Ground-state bootstrap of two coupled Kerr oscillators

Bosonic modes a and b have, with no cut-off on the number of quanta,
  H = a†²a² − 2a†a + 2b†²b² − b†b + 0.5(a†b†a + a†ab).
Bound its lowest eigenvalue E₀ on both sides.

Bounds, including derived ones, are rounded outwards (lower ones down, upper ones up). Widths, growth factors and percentages come from the printed numbers, and keep two significant digits.

H conserves a†a. Means are taken in a ground state, averaged over all phase rotations that fix H and complex conjugation, so they are real. The equations of motion are
  [a, H] = 2a†a² + 0.5b†a + 0.5ab − 2a
  [b, H] = 4b†b² + 0.5a†a − b
Stationarity, ⟨[O, H]⟩ = 0, gives
  O = b: 4⟨b†b²⟩ + 0.5⟨a†a⟩ − ⟨b⟩ = 0
  O = b²: 8⟨b†b³⟩ + ⟨a†ab⟩ + 2⟨b²⟩ = 0
  O = a†ab: 4⟨a†b†ab²⟩ + 0.5⟨a†²a²⟩ − ⟨a†ab⟩ + 0.5⟨a†a⟩ = 0
No operator lowers the ground energy, so ⟨O†[H, O]⟩ ≥ 0:
  O = a: −2⟨a†²a²⟩ − ⟨a†ab⟩ + 2⟨a†a⟩ ≥ 0
  O = a†: 2⟨a†²a²⟩ + ⟨a†ab⟩ + 2⟨a†a⟩ + ⟨b⟩ − 2 ≥ 0
  O = b: −4⟨b†²b²⟩ − 0.5⟨a†ab⟩ + ⟨b†b⟩ ≥ 0
  O = b†: 4⟨b†²b²⟩ + 0.5⟨a†ab⟩ + 7⟨b†b⟩ − 1 ≥ 0
  O = a†b: 2⟨a†²b†a²b⟩ − 4⟨a†b†²ab²⟩ − 0.5⟨a†²a²b⟩ + ⟨a†b†ab²⟩ + 3⟨a†b†ab⟩ − 4⟨b†²b²⟩ − ⟨a†ab⟩ + ⟨b†b²⟩ − ⟨b†b⟩ ≥ 0

For a short certificate, H equals −4.14 + v†Gv, where the positive pivots of G's Gaussian elimination show that it is a sum of squares:
  v = (b², b†b, a†a, b, b†, 1), G = [0.674, 0, 0, 0.353, 0, 0.0856; 0, 1.326, 0, −0.6409, 0.2879, −1.522; 0, 0, 1, 0.3533, 0.1467, −1.5; 0.353, −0.6409, 0.3533, 0.63062, −0.0856, 0.2589; 0, 0.2879, 0.1467, −0.0856, 0.08738, −0.5468; 0.0856, −1.522, −1.5, 0.2589, −0.5468, 4.05262], pivots ≈ 0.67, 1.3, 1.0, 0.011, 0.0031, 0.037
So E₀ ≥ −4.14. With squares only, the optimum has ⟨(a†a − 1)(a†a − 2)⟩ = −0.067, which no whole number of quanta allows. Imposing the sign of such products, near the mean numbers that diagonalization gives for the Kerr modes and their total, closes 8.0% of its distance from the best upper bound found below.

By themselves, squares O†O with O above degree 2 add nothing, since their leading terms can't cancel. They count in the rows that impose both ⟨O†O⟩ ≥ 0 and ⟨O†[H, O]⟩ ≥ 0, which do not use the products. The table has the least and greatest ⟨H⟩ that the constraints allow, for all O up to a degree, from exactly checked semidefinite duals. The width between them is relative to 2.19, the best upper bound's gain over the best coherent state, whose energy is about −1.832.

constraints | free moments | lower | upper | width | seconds
squares only | 13 | −4.0891 | none | — | 0.04
squares and such products | 13 | −4.0841 | none | — | 0.08
both, degree 2 | 18 | −4.0891 | −0.72 | 1.5 | 0.06
both, degree 3 | 31 | −4.040 | −3.70 | 0.16 | 0.2
both, degree 4 | 47 | −4.02672832 | −3.80 | 0.10 | 0.5
both, degree 5 | 66 | −4.02672832 | −4.02672831 | 4.6×10⁻⁹ | 2

A trial state with 30 oscillator states a mode gives E₀ ≤ −4.02672831. With constraints left out at degree 4, and a looser tolerance that alone can cost up to 3×10⁻⁸, each bound's distance from the opposite end of the best interval, [−4.02672832, −4.02672831], grows by the factor in brackets:

restriction | lower | upper
O above degree 2 only annihilates | −4.061 (×3.4×10⁶) | −1.18 (×13)
O above degree 2 has at most one creation operator | −4.026746 (×1800) | −2.18 (×8.1)
no O above degree 2 mixes modes | −4.02672833 (×2.0) | −3.69 (×1.5)
⟨O†[H, O]⟩ ≥ 0 only to degree 3, stationarity kept | −4.02672832 (×1.0) | −3.78 (×1.1)
⟨O†O⟩ only to degree 3 | −4.02672838 (×7.0) | −3.79 (×1.0)

With ⟨H⟩ at most the trial state's energy, the constraints bound other means, beside uncertified values.

mean of | certified at degree 4 | an optimum with squares only
a†a | [1.99999, 2.00001] | 1.86
b†b | [0.93242, 0.93243] | 0.95
a†²a² | [1.99999, 2.00001] | 1.65
a†b†ab | [1.86484, 1.86485] | 1.74

The best coherent state, rounded to a = 1.2 and b = −0.7, gives E₀ ≤ −1.824. On the Fock states |2, 0⟩, |2, 1⟩, |2, 2⟩, |2, 3⟩,
  H = [−2, 1, 0, 0; 1, −3, √2, 0; 0, √2, 0, √3; 0, 0, √3, 7],
and the vector (−0.49, 1, −0.38, 0.06) gives E₀ ≤ −4.02621. The ratio ⟨a†²a²⟩/⟨a†a⟩² is in [0.4999, 0.5001], so the number distribution is narrower than Poisson's.